Ground-state bootstrap of a double well coupled to two harmonic modes

On the whole of ℝ³, with ħ = 1, H = p_x² + 0.5p_y² + 0.5p_z² + V and
  V = 0.25(x² − 2)² + 0.25(y − x²/4)² + 0.25(z − y)².
Bound the ground energy E₀ on both sides.

Bounds, including derived ones, are rounded outwards (lower ones down, upper ones up). Widths, growth factors and percentages come from the printed numbers, and keep two significant digits.

Expanded, V = 0.265625x⁴ − 0.125x²y − x² + 0.5y² − 0.5yz + 0.25z² + 1. The ground state is invariant under x → −x. The partial derivatives of V are
  V_x = 1.0625x³ − 0.25xy − 2x
  V_y = −0.125x² + y − 0.5z
  V_z = −0.5y + 0.5z
Stationarity, ⟨[H, O]⟩ = 0, gives
  O = xp_x: ⟨p_x²⟩ = (17⟨x⁴⟩ − 4⟨x²y⟩ − 32⟨x²⟩)/32
  O = yp_y: ⟨p_y²⟩ = −0.125⟨x²y⟩ + ⟨y²⟩ − 0.5⟨yz⟩
  O = zp_z: ⟨p_z²⟩ = −0.5⟨yz⟩ + 0.5⟨z²⟩
  O = p_y: −0.125⟨x²⟩ + ⟨y⟩ − 0.5⟨z⟩ = 0
  O = p_z: −0.5⟨y⟩ + 0.5⟨z⟩ = 0
So E₀ = ⟨ε⟩, with ε = 0.796875x⁴ − 0.3125x²y − 2x² + y² − yz + 0.5z² + 1.

Every state has ⟨O†O⟩ ≥ 0, and the ground state also has ⟨O†[H, O]⟩ ≥ 0, as O cannot lower its energy. For O = ∂_x + W, with a polynomial W, these are ⟨P⟩ ≥ 0 and ⟨N⟩ ≥ 0, where
  P = 0.5xV_x + W² − W_x, N = ½V_xx − 2WV_x + W_x² + 0.5W_y² + 0.5W_z², and likewise in the other variables, with their own ⟨p²⟩ from above as the first term of P.

From below:
  O = ∂_x + 0.2x: P₁ = 0.53125x⁴ − 0.125x²y − 0.96x² − 0.2
  O = ∂_y + 0.9y − 0.3z − 0.2x²: P₂ = 0.04x⁴ − 0.485x²y + 0.12x²z + 1.81y² − 1.04yz + 0.09z² − 0.9
  O = ∂_z − 0.3y + 0.6z − 0.1x²: P₃ = 0.01x⁴ + 0.06x²y − 0.12x²z + 0.09y² − 0.86yz + 0.86z² − 0.6
  ε − P₁ − 0.5P₂ − 0.5P₃ = 0.240625x⁴ + 0.025x²y − 1.04x² + 0.05y² − 0.05yz + 0.025z² + 1.95
This equals 0.77 + vᵀGv, where the positive pivots of G's Gaussian elimination show that it is a sum of squares:
  v = (z, y, x², 1), G = [0.025, −0.025, 0, 0; −0.025, 0.05, 0.0125, 0; 0, 0.0125, 0.240625, −0.52; 0, 0, −0.52, 1.18], pivots ≈ 0.025, 0.025, 0.23, 0.026
Hence E₀ ≥ 0.77.

From above:
  O = ∂_x + 1.2x: N₄ = −2.55x⁴ + 0.6x²y + 6.39375x² − 0.125y + 0.44
  O = ∂_y + 0.985y − 0.166z − 0.004x²: N₅ = −0.001x⁴ + 0.25425x²y − 0.0455x²z + 0.000064x² − 1.97y² + 1.317yz − 0.166z² + 0.9988905
  O = ∂_z − 0.166y + 0.664z + 0.05x²: N₆ = 0.05x²y − 0.05x²z + 0.01x² − 0.166y² + 0.83yz − 0.664z² + 0.484226
  −ε − 0.32N₄ − 0.64N₅ − 0.98N₆ − 0.08V_y − 0.19V_z = 0.019765x⁴ − 0.09122x²y + 0.07812x²z − 0.04584096x² + 0.42348y² − 0.65628yz + 0.25696z² + 0.055y − 0.055z − 2.2546314
This equals −2.29 + vᵀGv:
  v = (z, y, x², 1), G = [0.25696, −0.32814, 0.03906, −0.0275; −0.32814, 0.42348, −0.04561, 0.0275; 0.03906, −0.04561, 0.019765, −0.02292048; −0.0275, 0.0275, −0.02292048, 0.0353686], pivots ≈ 0.26, 0.0044, 0.0097, 0.0060
Hence E₀ ≤ 2.29.

Give weight 1 to x and weight 2 to y, z and each momentum. Both conditions, for all O up to a total weight, and stationarity, for products of two such O, form a semidefinite program in the moments. Its least and greatest ⟨H⟩ bound E₀, and its duals are checked exactly. The width between the bounds is relative to the zero-point energy, E₀ − min V ≈ 1.68.

constraints | free moments | lower | upper | width | seconds
⟨V⟩ with position moments only | 9 | 0 | none | — | 0.02
weight 2, without ⟨O†[H, O]⟩ ≥ 0 | 6 | 0.91 | none | — | 0.02
weight 2 (8 operators) | 6 | 0.91 | 1.92 | 0.60 | 0.05
weight 3 (14 operators) | 15 | 1.644 | 1.90 | 0.15 | 0.07
weight 4 (35 operators) | 31 | 1.679979 | 1.68047 | 2.9×10⁻⁴ | 0.4
weight 5 (56 operators) | 69 | 1.67999297 | 1.67999330 | 2.0×10⁻⁷ | 2

Trial states give E₀ ≤ 1.748 (Hartree product) and E₀ ≤ 1.6799974 (24 oscillator states a variable). The bootstrap's upper bound passes the first at weight 4.

With constraints left out at weight 4, each bound's distance from the opposite end of the best interval, [1.67999297, 1.67999330], grows by the factor in brackets:

restriction | lower | upper
⟨O†O⟩ only without momenta | 1.43 (×17000) | 1.753 (×150)
⟨O†[H, O]⟩ ≥ 0 only to weight 3, stationarity kept | 1.6743 (×400) | 1.88 (×420)
⟨O†O⟩ only to weight 3 | 1.6766 (×240) | 1.714 (×71)
no O of weight 4 acts on y | 1.67980 (×14) | 1.751 (×150)
no O of weight 4 acts on z | 1.67983 (×11) | 1.747 (×140)

The same constraints bound other means. The further columns are uncertified.

mean of | certified at weight 4 | a loose optimum at weight 2, without ⟨O†[H, O]⟩ ≥ 0 | Hartree product state
y | [0.28368, 0.28378] | 0.53 | 0.28
z | [0.28368, 0.28378] | 0.53 | 0.28
x² | [1.13473, 1.13511] | 2.11 | 1.13
y² | [0.72227, 0.72234] | 0.91 | 0.58
z² | [1.03559, 1.03566] | 1.23 | 0.79
x²y² | [0.86388, 0.86426] | not fixed | 0.65
yz | [0.40415, 0.40422] | 0.60 | 0.080
x²z² | [1.20104, 1.20152] | not fixed | 0.89
x⁴ | [2.8049, 2.8066] | 4.46 | 2.77

The covariance of x² and y² is in [0.04394, 0.04468], so they are correlated. The variance of z is at least 0.955, so the dipole sum rule makes its polarizability at least 4 × 0.955² ≥ 3.648. A Gaussian with variances 0.86, 0.5 and 0.71, centred at (0, 0.21, 0.21), gives E₀ ≤ 1.863, above the best upper bound by 11% of the zero-point energy.